A one-dimensional complex A₂BC with contact forces

The real line holds two bosons A of mass 1 and charge −1, one particle B of mass 4 and charge −1 and one particle C of mass 1 and charge 6. H = Σpᵢ²/2mᵢ + Σgᵢⱼδ(xᵢ − xⱼ) over six pairs (ħ = 1), with the charges' products g(AA) = 1, g(AB) = 1, g(AC) = −6 and g(BC) = −6. Is A₂BC stable, and where is the bottom E of its spectrum?

Decimal bounds, including those on the margin of stability, are rounded outwards (lower ones down, upper ones up). Percentages come from the printed bounds.

A pair of reduced mass μ has the cusp exp(−κ|x|), with κ = −μg: κ(AA) = −1 × 1/2 = −1/2, κ(AB) = −1 × 4/5 = −4/5, κ(AC) = 6 × 1/2 = 3 and κ(BC) = 6 × 4/5 = 24/5. So AC is bound at −½ × 3 × 6 = −9 and BC is bound at −½ × 24/5 × 6 = −72/5.

Hall–Post: the internal kinetic energy is the sum of the pairs' relative ones with weights (mᵢ + mⱼ)/7, and each weight divides that pair's energy. Dropping the AA and AB repulsion leaves E ≥ −2 × 9/(2/7) − (72/5)/(5/7) = −2079/25 = −83.1600.

Barta: E is at least the least Hψ/ψ of any positive ψ. The product ψ of the six cusps cancels every δ, and decays in each gap at the rate a = Σκ of the pairs spanning it. With vᵢ = −∂ᵢ ln ψ/mᵢ, the six orderings up to reflection have
ordering | a | v | Hψ/ψ = −Σ½mv² | probability
AABC | 17/10, 22/5, 54/5 | −17/10, −27/10, −8/5, 54/5 | −289/200 − 729/200 − 128/25 − 1458/25 = −6853/100 | 0.0834
AACB | 17/10, 22/5, 16/5 | −17/10, −27/10, 6/5, 4/5 | −289/200 − 729/200 − 18/25 − 32/25 = −709/100 | 0.2813
ABAC | 17/10, 13/2, 54/5 | −17/10, −6/5, −43/10, 54/5 | −289/200 − 72/25 − 1849/200 − 1458/25 = −7189/100 | 0.0564
ABCA | 17/10, 13/2, 17/10 | −17/10, −6/5, 24/5, 17/10 | −289/200 − 72/25 − 288/25 − 289/200 = −1729/100 | 0.3585
ACAB | 17/10, 13/2, 16/5 | −17/10, −24/5, 33/10, 4/5 | −289/200 − 288/25 − 1089/200 − 32/25 = −1969/100 | 0.1904
BAAC | 16/5, 13/2, 54/5 | −4/5, −33/10, −43/10, 54/5 | −32/25 − 1089/200 − 1849/200 − 1458/25 = −7429/100 | 0.0300
The least value, in BAAC, proves E ≥ −7429/100 = −74.2900. The probabilities go as 1/Πa, and averaging with their unrounded values gives E ≤ −23.9382.

The v need not be a gradient. Squaring ∂ᵢ + mᵢvᵢ proves E ≥ −max Σ½mv² whenever the separation speeds of two neighbours, before and after their exchange, add up to at least −2g: −2 for AA, −2 for AB, 12 for AC and 12 for BC. The optimum rounds to this, with v reversed and negated in mirror images.
ordering | v | Σ½mv²
AABC | −1.18, −2.18, −1.04, 7.5 | 33.3606
AACB | −4, −5, −0.97, 2.49 | 33.37065
ABAC | −0.71, −0.65, −3.79, 7.08 | 33.3423
ABCA | −2.72, −1.73, 4.27, 5.4 | 33.38145
ACAB | −5.36, −3.75, 4.22, 1.23 | 33.32605
BAAC | −0.32, −2.38, −3.38, 7.01 | 33.31925
In ABCA, for instance, AB has 0.99 − 2.99 = −2 with BACA, BC has 6 + 6 = 12 with ACBA and CA has 1.13 + 10.87 = 12 with ABAC. Hence E ≥ −33.38145.

For an upper bound, let the rate in a gap depend freely on the two groups that it separates: a = 3.2 for A–ABC, 5.8 for B–A₂C, 8.9 for C–A₂B, 6.1 for A₂–BC and 7.6 for AB–AC.
ordering | probability, rounded to sum to 1 | v | Σ½mv² | contacts Σga
AABC | 0.1381 | −3.2, −2.9, −0.7, 8.9 | 49.91 | 3.2 + 6.1 − 53.4 = −44.1
AACB | 0.2118 | −3.2, −2.9, 0.3, 1.45 | 13.58 | 3.2 − 36.6 − 34.8 = −68.2
ABAC | 0.1108 | −3.2, −1.1, −1.3, 8.9 | 47.99 | 3.2 + 7.6 − 53.4 = −42.6
ABCA | 0.3082 | −3.2, −1.1, 4.4, 3.2 | 22.34 | 3.2 − 45.6 − 19.2 = −61.6
ACAB | 0.1700 | −3.2, −4.4, 1.8, 1.45 | 20.63 | −19.2 − 45.6 + 5.8 = −59
BAAC | 0.0611 | −1.45, −1.8, −1.3, 8.9 | 46.28 | 5.8 + 7.6 − 53.4 = −40
The unrounded entries give E ≤ −28.4116, and sums of 3, 8 and 24 such functions, with identical particles told apart and then symmetrized, give −28.9494, −29.5728 and −29.7746 (1.2 s).

Against E ≤ −29.7746, relative gaps are 179% for Hall–Post, 150% for Barta and 12% for the unrounded v, whose bound is −33.3546 (10 ms). Dropping the AA repulsion lowers that to −34.692. Dropping the AB repulsion lowers that to −36.876. Uncertified, the optimum's multipliers (and the trial state) give probability 0.247 (0.296) to ABCA, 0.139 (0.190) to AACB and 0.184 (0.161) to AABC, the trial state's three likeliest orderings, while ⟨δ⟩ is 1.15 (1.52) for AA, 1.42 (2.03) for AB, 3.32 (2.97) for AC and 5.15 (4.90) for BC.

The same bound on the fragments gives thresholds of at least −24.4540 for A + ABC, at least −17.8769 for B + A₂C, −72/5 for A₂ + BC, −9 for AB + AC and 0 for C + A₂B. So A₂BC is stable, by at least 5.3206, or about 18% of |E|.